The order of the low levels of He₄H₂⁸⁺ (line, R = 1.25 bohr)

Two electrons move in the continuum around fixed nuclei: He(1), He(2), H(1), He(3), H(2) and He(4) lie on a line in that order, with spacing R, where R = 1.25. In atomic units Ĥ = h₁ + h₂ + 1/r₁₂, with h = −∇²/2 − 2/r_He(1) − 2/r_He(2) − 1/r_H(1) − 2/r_He(3) − 1/r_H(2) − 2/r_He(4). Energies omit the nuclear repulsion, 4·2/1.25 + 4/1.25 + 1/2.5 + 2/2.5 + 2·4/2.5 + 2·2/3.75 + 4/3.75 + 2/5 + 4/5 + 4/6.25 ≈ 17.973. The point group is C∞v, of whose rotations about the z axis only multiples of 45° are used to sort the states. Levels are numbered 1¹Σ⁺, 2¹Σ⁺, … in each sector. How much of their order can be proved?

Bounds are rounded outwards (lower ones down, upper ones up). Gaps come from the printed numbers.

The states of h below −2.51 are counted by the eigenvalues above 1 of its Birman–Schwinger kernel. Expanding that in 2310 Sturmians, with a bound on the rest, shows that eigenvalue number 17 is at most 0.986, so there are only 16: 8×σ + 3×π + δ. Gaussian orbitals |i⟩ approximate those, and 2×π + σ more allow for correlation. Bounds on their residuals prove h ≥ Σ eᵢ|i⟩⟨i| − 2.51(1 − P), where P projects on all 21. These are the main ones used below, with their radius about the centre of charge, their mean inverse distance from each kind of centre (which shows where they sit) and their e:

orbital | √⟨r²⟩ | ⟨1/r_He(1)⟩ | ⟨1/r_He(2)⟩ | ⟨1/r_H(1)⟩ | ⟨1/r_He(3)⟩ | ⟨1/r_H(2)⟩ | ⟨1/r_He(4)⟩ | e
1σ | 1.91 | 0.87 | 1.67 | 0.86 | 0.62 | 0.34 | 0.23 | −5.995
2σ | 1.45 | 0.45 | 0.66 | 0.77 | 1.72 | 0.75 | 0.38 | −5.741
3σ | 2.62 | 0.67 | 0.49 | 0.63 | 0.53 | 0.83 | 1.00 | −4.851

Without repulsion a configuration has its bare energy, the sum of its e. A state with an electron outside P is only known to lie above −5.995 − 2.51 = −8.505, a ceiling on every bound from these orbitals. Bazley's projection restores part of the repulsion: by Cauchy–Schwarz, 1/r₁₂ is at least the operator that is (Q r₁₂ Q)⁻¹ on a set Q of configurations and 0 elsewhere, so that replacement lowers every level. Here Q holds all 441 products, and the true Ĥ in the same space gives upper bounds (91 s). Each gap is relative to the level's distance below the one-electron ion at −5.992.

level | leading configuration (uncertified) | its bare energy | lower | upper | gap
1¹Σ⁺ | (1σ)² 47% | −5.995 − 5.995 = −11.990 | −11.394 | −11.375 | 0.35%
1³Σ⁺ | 1σ 2σ 99% | −5.995 − 5.741 = −11.736 | −11.353 | −11.340 | 0.24%
2¹Σ⁺ | (1σ)² 44% | −5.995 − 5.995 = −11.990 | −10.894 | −10.785 | 2.3%
3¹Σ⁺ | (2σ)² 32% | −5.741 − 5.741 = −11.482 | −10.595 | −10.517 | 1.7%
2³Σ⁺ | 1σ 3σ 76% | −5.995 − 4.851 = −10.846 | −10.545 | −10.535 | 0.22%
4¹Σ⁺ | (2σ)² 35% | −5.741 − 5.741 = −11.482 | −10.517 | −10.477 | 0.89%
3³Σ⁺ | 2σ 3σ 42% | −5.741 − 4.851 = −10.592 | −10.228 | −10.205 | 0.55%
5¹Σ⁺ | 2σ 3σ 72% | −5.741 − 4.851 = −10.592 | −10.147 | −10.112 | 0.85%
4³Σ⁺ | 2σ 3σ 52% | −5.741 − 4.851 = −10.592 | −10.121 | −10.093 | 0.68%

The same calculation puts every other level at −9.997 or above, so exactly 5·1 + 4·3 = 17 states lie lower, counting each level's spin and spatial degeneracy. The proved order is 1¹Σ⁺ < 1³Σ⁺ < 2¹Σ⁺ < {3¹Σ⁺, 2³Σ⁺, 4¹Σ⁺} < 3³Σ⁺ < {5¹Σ⁺, 4³Σ⁺}, with chains of overlapping enclosures in braces. Within braces, 2³Σ⁺ lies below 4¹Σ⁺.

Separate Temple–Lehmann bounds with correlated Gaussians, listed only where they beat Bazley's and at least halve the gap, narrow 1¹Σ⁺ to [−11.38053, −11.37673], 1³Σ⁺ to [−11.34212, −11.34083] and 2¹Σ⁺ to [−10.824, −10.804].

Where one configuration makes up at least half of both a triplet and a singlet of the same symmetry, the best of these enclosures test Hund's rule. The means are those of the pure configuration in each spin:

configuration | levels | ⟨r₁₂⟩ | ⟨1/r₁₂⟩ | singlet − triplet | lower level
2σ 3σ | 4³Σ⁺, 5¹Σ⁺ | 2.81, 2.42 | 0.458, 0.586 | [−0.054, 0.009] | undecided